Onsager's bound for 150 ions in an anisotropic harmonic trap

150 classical point ions move in three dimensions, each of charge q = 1. A pair at distance r has the energy qq′/r, and the trap gives each particle (2x² + 2y² + 3z²)/2. Enclose the lowest energy E₀.

Bounds are rounded outwards (lower ones down, upper ones up), and the balanced spring constants down. Gaps come from the printed bounds.

Onsager's idea is to smear each charge over a ball of radius a. By Newton's theorem that can only lower the repulsions, and it adds the self-energy 3q²/(5a). The result is a charged fluid, whose energy is convex in its density, so it can't lie below the fluid's equilibrium.

The fluid. A uniform ellipsoid with charge Q = 150 cancels the trap if its semi-axes have the product 3Q/7 = 450/7 and its depolarizing factors are 2/7, 2/7 and 3/7. The semi-axes X, Y, Z = 4.49318, 4.49318, 3.18426 balance spring constants of 1.99999, 1.99999, 2.99998, just below the true ones, which keeps the bound valid. Its energy is 0.9Q² R_F(X², Y², Z²) = 20250 × 0.2470506 ≈ 5002.77, with Carlson's elliptic integral.

Smearing also raises a particle's trap energy by (7/10)qa². The two costs are least at a³ = (3/7)q, when the ball has the fluid's density, and then total 0.9q²/a. So a = 0.7539, and with the unrounded a each particle costs 1.19372. Subtracting 179.06 gives E₀ ≥ 4823.71.

The best of 133 numerical descents gives 4823.71 ≤ E₀ ≤ 4826.07. Smearing adds 17.05 to each of its second moments Σqx², which the table compares with the fluid's.
axis | fluid's edge | farthest particle | fluid's moment | crystal's | smeared crystal's
x | 4.49 | 3.94 | 605.7 | 588.6 | 605.7
y | 4.49 | 3.91 | 605.7 | 588.9 | 606.0
z | 3.18 | 2.60 | 304.2 | 287.4 | 304.5

Overlapping balls account for 19.4% of the gap (uncertified, from unrounded values): 609 pairs within 1.51, the closest at 1.17. The rest is the smeared crystal's energy above the fluid's. Relative to the correlation energy, 176.7, by which the crystal undercuts the 5002.77 of the fluid, the gap is 1.3%. Other shapes, each at its best size, do no better:
smearing | lower bound | gap
hollow spheres | 4814.7 | 6.4%
Gaussian clouds | 4817.64 | 4.8%

By the virial theorem the trap holds a third of E₀, so in any ground state its energy is between 1607.90 and 1608.69.